Young-diagram inequalities for the SU(4) diamond chain with bonds between its nodes

For each n ∈ ℤ, the sites aₙ, bₙ and cₙ have four states (colours), P swaps two sites, and

H = Σₙ [2 [P(aₙ, bₙ) + P(aₙ, cₙ) + P(bₙ, aₙ₊₁) + P(cₙ, aₙ₊₁)] + P(bₙ, cₙ) + 4 P(aₙ, aₙ₊₁)].

Bound the ground-state energy per cell, e, in exact rationals.

Bounds and percentage ranges are rounded outwards (lower ends down, upper ends up). The gap and percentages come from the printed bounds.

Averaged over n, let x = ⟨P(aₙ, bₙ) + P(aₙ, cₙ) + P(bₙ, aₙ₊₁) + P(cₙ, aₙ₊₁)⟩/4, y = ⟨P(bₙ, cₙ)⟩ and z = ⟨P(aₙ, aₙ₊₁)⟩, so that e = 8x + y + 4z. A block here is two groups of sites, with one coupling inside each and one between them. The sum P(A) of all swaps in a group equals Σ(column − row) over the boxes of its Young diagram, which has at most four rows and is written by row lengths. The swaps across are P(A; B) = P(A ∪ B) − P(A) − P(B), and α⊗β → γ gives the diagrams of A, B and A ∪ B. A block's lowest level, averaged over its images under the lattice's symmetries, is a linear inequality on the means, and a linear program combines these.

Single bonds give x ≥ −1, y ≥ −1 and z ≥ −1, so e ≥ −8 − 1 − 4 = −13. Such blocks of three or four gain nothing in x, y and z alone.

Blocks of five sites:
- P(b₁, c₁, b₂, c₂; a₂) is least for [211]⊗[1] → [2111], at −5 + 2 = −3, so x ≥ −3/4 (the last optimum had −1).
- P(a₁, b₁, c₁, a₃; a₂) is least for [211]⊗[1] → [2111], at −5 + 2 = −3, so x + z ≥ −3/2 (was −2).
Then e = 4x + 4(x + z) + y ≥ −3 − 6 − 1 = −10. An optimal point is x = −3/4, y = −1, z = −3/4.

Blocks of six sites:
- P(a₁, b₁, c₁, b₂, c₂; a₂) is least for [221]⊗[1] → [2211], at −5 + 2 = −3, tied with [311]⊗[1] → [3111], so 4x + z ≥ −3 (was −15/4).
- P(a₁, b₁, c₁, b₂, a₃; a₂) is least for [221]⊗[1] → [2211], at −5 + 2 = −3, tied with [311]⊗[1] → [3111], so 3x + 2z ≥ −3 (was −15/4).
Then e = (4/5)(4x + z) + (8/5)(3x + 2z) + y ≥ −12/5 − 24/5 − 1 = −41/5 = −8.2. An optimal point is x = −3/5, y = −1, z = −3/5.

All two-group blocks of up to six among seven consecutive sites (ordered a₁, b₁, c₁, a₂, …), with 9 unknowns, stay at −41/5.

From above, take products of antisymmetrized blocks. A swap is −1 inside one, and between blocks its mean is the chance of equal colours. Periods of 1, 2, 3 and 4 cells were searched.
- Single sites, repeated every two cells: give colour 1 to a₁, colour 2 to b₁, b₂, colour 3 to c₁, c₂ and colour 4 to a₂. Then x = 0, y = 0 and z = 0, so e ≤ 0.
- Pairs, repeated every two cells: antisymmetrize a₁a₂ in colours {1, 2}, b₁c₁ in colours {3, 4} and b₂c₂ in colours {3, 4}. Then x = 0, y = −1 and z = (−1 + 1/2)/2 = −1/4, so e ≤ −2.
- Up to four sites, repeated every two cells: antisymmetrize b₁c₁ in colours {1, 2} and a₂b₂c₂a₃ in a singlet. Then x = (4×1/4 − 4×1)/8 = −3/8, y = −1 and z = (1/4 − 1)/2 = −3/8, so e ≤ −11/2 = −5.5.

Numerically, weighted clusters of 8 sites certify e ≥ −7.00001 (3 s for the best cluster tried), and a matrix-product state of bond dimension 32 certifies e ≤ −6.715 (9 s). The gap between the rational bounds −41/5 and −11/2 is 2.70, about 27% of the best upper bound's depth below the infinite-temperature energy of 3.25. By the numerical bounds, the rational lower bound's own error is 44 to 55% of that gap.

The matrix-product state has x = −0.528, y = −0.995 and z = −0.374 (uncertified). Its excess over −41/5 is the sum of each inequality's slack times its multiplier:

inequality | slack | multiplier | product
4x + z ≥ −3 | 0.514 | 4/5 | 0.411
3x + 2z ≥ −3 | 0.668 | 8/5 | 1.069
y ≥ −1 | 0.005 | 1 | 0.005

These products, from the rounded means, add up to 1.485.

With coupling J on the z bonds, e = 8x + y + Jz. The inequalities above give:

J | optimal x, y, z | e ≥
0 to 2 | −3/4, −1, 0 | −7
2 to 16/3 | −3/5, −1, −3/5 | −29/5 − (3/5)J
16/3 to 8 | −1/3, −1, −1 | −11/3 − J